The 4pπ level of SiF²²⁺ at R = 2 bohr

An electron in ℝ³ has H = −½Δ − 14/r_A − 9/r_B in atomic units, with A and B fixed 2 apart. In ξ = (r_A+r_B)/2 and η = (r_B−r_A)/2, 4pπ has axial angular momentum m = 1, 2 nodes in ξ and no node in η. We enclose the 4pπ eigenvalue E.

Bounds are rounded outwards (lower ones down, upper ones up). Gaps and percentages come from the printed numbers, unless stated otherwise.

At R = 0 the level is the 4p state of charge 23, at −529/32. At large R, 4pπ becomes A's n = 4 parabolic state with n₁ = 2, n₂ = 0, at −49/8.

With E = −(1/2)p², 2r_Ar_B(H−E) splits into
X = −∂(ξ²−1)∂ + 1/(ξ²−1) + p²(ξ²−1) − 46ξ on ξ > 1 and Y = −∂(1−η²)∂ + 1/(1−η²) + p²(1−η²) − 10η on |η| < 1.
Let α be X's third eigenvalue, and β Y's lowest. Both grow with p, and they cancel at the p of 4pπ. So any p and λ with α ≥ λ ≥ −β prove E ≥ −(1/2)p², and the reverse inequalities prove the reverse.

For a lower bound take p = 4.32 and λ = −7.3, and put ν = 46/2p = 575/108 and x = 8.64(ξ−1). Expand in Laguerre functions, f = √x e^(−x/2) Σ cₖLₖ⁽¹⁾(x), whose squared norms go as the binomials C(k+1,1). X is the diagonal 17.28(k+1) − ν(ν−1) − 46, plus D†D with D = x d/dx + x/2 − 467/108, minus 4.32/(x+17.28). D†D is a sum of squares that link neighbouring k. The last term is −1/4 plus more squares, since f²x/(x+17.28) is the minimum of (f−d)² + xd²/17.28 over a second series d with coefficients dₖ. Dropping the squares that reach k ≥ 4 can only lower X + 7.3. It leaves a diagonal tail ≥ 24.4 and this form, exact in the proof and rounded here:
−44.69c₀² − 54.82c₁² − 30.40c₂² + 28.59c₃² + (3.824c₀ + 2c₁)² + 2(2.824c₁ + 3c₂)² + 3(1.824c₂ + 4c₃)² + 0.25(c₀ − d₀)² + 0.5(c₁ − d₁)² + 0.75(c₂ − d₂)² + (c₃ − d₃)² + 0.02894(d₀ − d₁)² + 0.08681(d₁ − d₂)² + 0.1736(d₂ − d₃)².
Gaussian elimination, here and below on the exact form, gives the pivots 0.279 (d₀), −30.0 (c₀), 0.613 (d₁), −32.8 (c₁), 0.998 (d₂), 6.46 (c₂), 1.14 (d₃), 3.15 (c₃). Each negative one counts an eigenvalue under λ, and with 2 negative pivots, α ≥ −7.3.

On series Σ (2l+1)uₗPₗ⁽¹⁾(η) of associated Legendre functions, Y − 7.3 has the form Σ C(l+1,2)[(2l+1)(l²+l−17.3)uₗ² + 10(l+2)(uₗ−uₗ₊₁)² + 18.6624(l+2)(l+3)(uₗ−uₗ₊₂)²/(2l+3)]. Dropping the squares that reach l ≥ 7 leaves a tail ≥ 38.7 and this symmetric 6×6 band matrix:
l | diagonal | to l+1 | to l+2 | pivot
1 | 28.89 | −30 | −44.79 | 28.9
2 | 140.5 | −120 | −160.0 | 109
3 | 615.4 | −300 | −373.2 | 292
4 | 2016 | −600 | −712.6 | 770
5 | 4119 | −1050 | – | 1468
6 | 8506 | – | – | 4408
With no negative pivot, β ≥ 7.3 and E ≥ −(1/2)(4.32)² ≥ −9.34.

For an upper bound keep every square, but set the coefficients with k ≥ 4 or l ≥ 7 to zero, which can only raise α and β. At p = 4.29, λ = −7.6 and ν = 2300/429, X + 7.6 gives
−44.87c₀² − 55.42c₁² − 31.66c₂² + 26.43c₃² + (3.861c₀ + 2c₁)² + 2(2.861c₁ + 3c₂)² + 3(1.861c₂ + 4c₃)² + 4(0.8613c₃)² + 0.25(c₀ − d₀)² + 0.5(c₁ − d₁)² + 0.75(c₂ − d₂)² + (c₃ − d₃)² + 0.02914(d₀ − d₁)² + 0.08741(d₁ − d₂)² + 0.1748(d₂ − d₃)² + 0.2914d₃²,
with pivots 0.279 (d₀), −29.9 (c₀), 0.614 (d₁), −33.0 (c₁), 1.00 (d₂), 5.80 (c₂), 1.43 (d₃), −7.71 (c₃), so α < −7.6. Y − 7.6 gives Σ C(l+1,2)[(2l+1)(l²+l−17.6)uₗ² + 10(l+2)(uₗ−uₗ₊₁)² + 18.4041(l+2)(l+3)(uₗ−uₗ₊₂)²/(2l+3)], which is about −47 at (u₁, u₂, u₃, u₄, u₅, u₆) = (32, 18, 8, 3, 1, 0). So β < 7.6 and E < −9.20.

Keeping N Laguerre and L Legendre terms, and tuning p, gives these bounds on E. The spreads are the distances between the two bounds on α, and on β, at the true p.
N | L | α spread | β spread | lower | upper | gap/(−E) | time
0 | 0 | – | – | −15.7 | none | – | 6 ms
4 | 2 | 0.06 | 17 | −12.5 | −8.4 | 44% | 9 ms
4 | 4 | 0.06 | 4 | −10.17 | −9.16 | 11% | 10 ms
4 | 6 | 0.06 | 0.2 | −9.288 | −9.245 | 0.46% | 8 ms
5 | 8 | 1×10⁻⁵ | 0.001 | −9.25232 | −9.25203 | 0.0031% | 10 ms
5 | 10 | 1×10⁻⁵ | 5×10⁻⁶ | −9.2520537 | −9.2520498 | 4.2×10⁻⁵% | 10 ms
6 | 12 | 1×10⁻⁷ | 9×10⁻⁹ | −9.252051012 | −9.252050988 | 2.6×10⁻⁷% | 20 ms
The first row, with no squares, solves 12p + 23/p − 529/p² = 54.25. With long cuts but one whole group of squares omitted, the bound is −11.5 without p²(1−η²) (24% too low), −11.1 without D†D (20% too low), −9.84 without 10(1−η) (6.4% too low) and −9.263 without the differences of the dₖ (0.12% too low).

Uncertified, the eigenfunctions of X and Y for 4pπ have ⟨ξ⟩ = 1.700, ⟨ξ²⟩ = 3.235, ⟨η⟩ = 0.756 and ⟨η²⟩ = 0.602. So ⟨1/r_A⟩ = (1.700 + 0.756)/(3.235 − 0.602) = 0.933, ⟨1/r_B⟩ = (1.700 − 0.756)/(3.235 − 0.602) = 0.359. Their unrounded values give ⟨−½Δ⟩ = 7.04 and, by the virial theorem, dE/dR = 1.1.

Changing B's charge at R = 2, cuts that reach a gap of 0.01% before rounding give:
Z_B | p | N | L | E
0 | 3.5 | 4 | 9 | [−6.1253, −6.1248]
2.25 | 3.7 | 4 | 8 | [−6.8891, −6.8886]
4.5 | 3.9 | 4 | 8 | [−7.6649, −7.6640]
6.75 | 4.1 | 5 | 8 | [−8.4522, −8.4518]
9 | 4.3 | 5 | 8 | [−9.2524, −9.2520]
11.25 | 4.5 | 5 | 8 | [−10.067, −10.065]
13.5 | 4.7 | 5 | 8 | [−10.902, −10.901]